Contact forces on a line: energy bounds for AAB, AAC and AABC with masses 1 : 2 : 1

Particles on a continuous line, at zero total momentum, have H = Σpᵢ²/2mᵢ − Σgᵢⱼ δ(xᵢ − xⱼ), with ħ = 1, masses m_A = 1, m_B = 2 and m_C = 1, and couplings g_AA = 3, g_AB = 2, g_AC = 1 and g_BC = 1. Like particles are bosons. Bound the bottom E of the spectrum of AAB, AAC and AABC, and test its stability.

Bounds given as decimals are rounded outwards (lower ones down, upper ones up), and decimal values of ε down. Percentages come from the printed numbers.

Pairs. If the kinetic energy is shared out as Σaᵢⱼpᵢⱼ², with pᵢⱼ conjugate to xᵢ − xⱼ, each attractive pair contributes at least −g²/4a. With μ the reduced mass, the naive a = 1/[2μ(N − 1)], for N particles, drops the pairs' overall motion, and Hall and Post's a = (mᵢ + mⱼ)/(2μΣm) does not. Their optimized version also mixes spectators' momenta into each pᵢⱼ (particles are numbered alphabetically). Percentages are gaps to the best upper bound, relative to its size.
For AAB, the attractive pairs AA and AB get a = (1/2, 3/8) and E ≥ −9/2 + 2 × (−8/3) = −59/6 (50%), or a = (1/2, 9/16) and E ≥ −9/2 + 2 × (−16/9) = −145/18 (23%). With p₁₂ = (p₁ − p₂)/2 and p₁₃ = (p₁ − p₃)/2 − (1/26)p₂, the shares can be a = (0.72853, 0.46814), rounded down, and E ≥ −7.361 (13%).
For AAC, the attractive pairs AA and AC get a = (1/2, 1/2) and E ≥ −9/2 + 2 × (−1/2) = −11/2 (71%), or a = (2/3, 2/3) and E ≥ −27/8 + 2 × (−3/8) = −33/8 (28%). With p₁₂ = (p₁ − p₂)/2 and p₁₃ = (p₁ − p₃)/2 + (2/7)p₂, the shares can be a = (0.9568, 0.4704), rounded down, and E ≥ −3.415 (6.4%).
For AABC, the attractive pairs AA, AB, AC and BC get a = (1/3, 1/4, 1/3, 1/4) and E ≥ −27/4 + 2 × (−4) + 2 × (−3/4) − 1 = −69/4 (97%), or a = (2/5, 9/20, 2/5, 9/20) and E ≥ −45/8 + 2 × (−20/9) + 2 × (−5/8) − 5/9 = −95/8 (36%). With p₁₂ = (p₁ − p₂)/2, p₁₃ = (p₁ − p₃)/2 − (1/20)p₂ − (1/10)p₄, p₁₄ = (p₁ − p₄)/2 + (9/40)p₂ + (1/5)p₃ and p₃₄ = (p₃ − p₄)/2 + (5/18)(p₁ + p₂), the shares can be a = (0.68158, 0.44573, 0.32226, 0.29154), rounded down, and E ≥ −10.198 (17%).

Orderings. Cut space into the orderings of the particles, and split each contact's g into shares y and y′ for the two orderings that meet there. In one ordering, give the particles numbers u that step up by y from left to right. Completing the squares |∂ᵢΨ + 2mᵢuᵢΨ|², with Σmu shifted to 0, absorbs those shares and leaves the energy ε = −2[Σmu² − (Σmu)²/Σm], so E ≥ min ε. One choice is y = g/2. Another is Barta's, 2mᵢuᵢ = −∂ᵢ ln ψ for ψ = exp(−Σκᵢⱼ|xᵢ − xⱼ|) with κ = μg, and then ε is ψ's local energy. Mirror images are counted together.
For AAB, κ = 3/2 (AA) and 4/3 (AB).
ordering | ε for y = g/2 | 2mu from ψ | its ε
AAB | −67/8 | −17/6, 1/6, 8/3 | −209/36
ABA | −4 | −17/6, 0, 17/6 | −289/36
Halving is limited by AAB, where u = (0, 3/2, 5/2) and E ≥ −2[59/4 − (13/2)²/4] = −67/8 (28%). Barta's choice is limited by ABA, and gives E ≥ −289/36 (23%).
For AAC, κ = 3/2 (AA) and 1/2 (AC).
ordering | ε for y = g/2 | 2mu from ψ | its ε
AAC | −13/3 | −2, 1, 1 | −3
ACA | −1 | −2, 0, 2 | −4
Halving is limited by AAC, where u = (0, 3/2, 2) and E ≥ −2[25/4 − (7/2)²/3] = −13/3 (35%). Barta's choice is limited by ACA, and gives E ≥ −4 (25%).
For AABC, κ = 3/2 (AA), 4/3 (AB), 1/2 (AC) and 2/3 (BC).
ordering | ε for y = g/2 | 2mu from ψ | its ε
AABC | −57/5 | −10/3, −1/3, 2, 5/3 | −8
AACB | −43/5 | −10/3, −1/3, 1/3, 10/3 | −76/9
ABAC | −38/5 | −10/3, −2/3, 7/3, 5/3 | −88/9
ABCA | −22/5 | −10/3, −2/3, 2/3, 10/3 | −103/9
ACAB | −32/5 | −10/3, −2/3, 2/3, 10/3 | −79/9
BAAC | −78/5 | −10/3, −2/3, 7/3, 5/3 | −64/9
Halving is limited by BAAC, where u = (0, 1, 5/2, 3) and E ≥ −2[65/4 − (13/2)²/5] = −78/5 (78%). Barta's choice is limited by ABCA, and gives E ≥ −103/9 (31%).

Best shares. Maximizing min ε, with y + y′ ≥ g at each contact, is a convex problem, whose solution is rounded here. The last column compares its multipliers with the orderings' probabilities in the best one-term trial state, each rounded so that they add up to 1. For AAB:
ordering | y | ε | probability
AAB | 1.5, 0.72 | −6.572 | 0.636 / 0.667
ABA | 1.28, 1.28 | −6.554 | 0.364 / 0.333
So E ≥ −6.572, and with six decimals in y, E ≥ −6.566 (0.40%, 0.05 s).
For AAC:
ordering | y | ε | probability
AAC | 1.5, 0.103 | −3.221 | 0.759 / 0.784
ACA | 0.897, 0.897 | −3.219 | 0.241 / 0.216
So E ≥ −3.221, and with six decimals in y, E ≥ −3.2198 (0.28%, 0.01 s).
For AABC:
ordering | y | ε | probability
AABC | 1.5, 0.753, 0.369 | −8.777 | 0.224 / 0.230
AACB | 1.5, 0.411, 0.631 | −8.785 | 0.119 / 0.118
ABAC | 1.336, 1.247, −0.122 | −8.782 | 0.223 / 0.218
ABCA | 1.285, 0.5, 1.122 | −8.784 | 0.141 / 0.123
ACAB | 1.199, 0.589, 0.715 | −8.774 | 0.113 / 0.112
BAAC | 0.664, 1.5, −0.199 | −8.781 | 0.180 / 0.199
So E ≥ −8.785, and with six decimals in y, E ≥ −8.781 (0.37%, 0.03 s).

Upper bounds. The state exp(−Σ c × gap between neighbours) is continuous if each rate c depends only on the two groups that the gap separates, and an ordering then has weight Π1/c, as does its mirror image.
For AAB, ψ has c = 17/6 (A|AB) and 8/3 (B|AA), and the weighted mean of its ε gives E ≤ −391/60. Rates (2.8, 2.8) give −6.533, and a sum of six such terms gives −6.540 (0.1 s).
For AAC, ψ has c = 2 (A|AC) and 1 (C|AA), and the weighted mean of its ε gives E ≤ −16/5. Rates (2, 1.1) give −3.2078, and a sum of six such terms gives −3.2109 (0.2 s).
For AABC, ψ has c = 10/3 (A|ABC), 10/3 (B|AAC), 5/3 (C|AAB), 11/3 (AA|BC) and 4 (AB|AC), and the weighted mean of its ε gives E ≤ −8.699. Rates (3.2, 3.5, 1.8, 3.8, 4) give −8.731, and a sum of six such terms gives −8.749 (2.1 s).

Result. The same method bounds the fragments, whose energies are the break-up thresholds. For AAB, −6.566 ≤ E ≤ −6.540. The thresholds obey E(AA) ≥ −9/4 and E(AB) ≥ −4/3, so AAB is stable by at least 4.2. For AAC, −3.2198 ≤ E ≤ −3.2109. The thresholds obey E(AA) ≥ −9/4 and E(AC) ≥ −1/4, so AAC is stable by at least 0.96. For AABC, −8.781 ≤ E ≤ −8.749. The thresholds obey E(AAB) ≥ −6.566, E(AAC) ≥ −3.220, E(BC) + E(AA) ≥ −2.584 and E(ABC) ≥ −2.371, and the rest are no lower than the last, so AABC is stable by at least 2.1.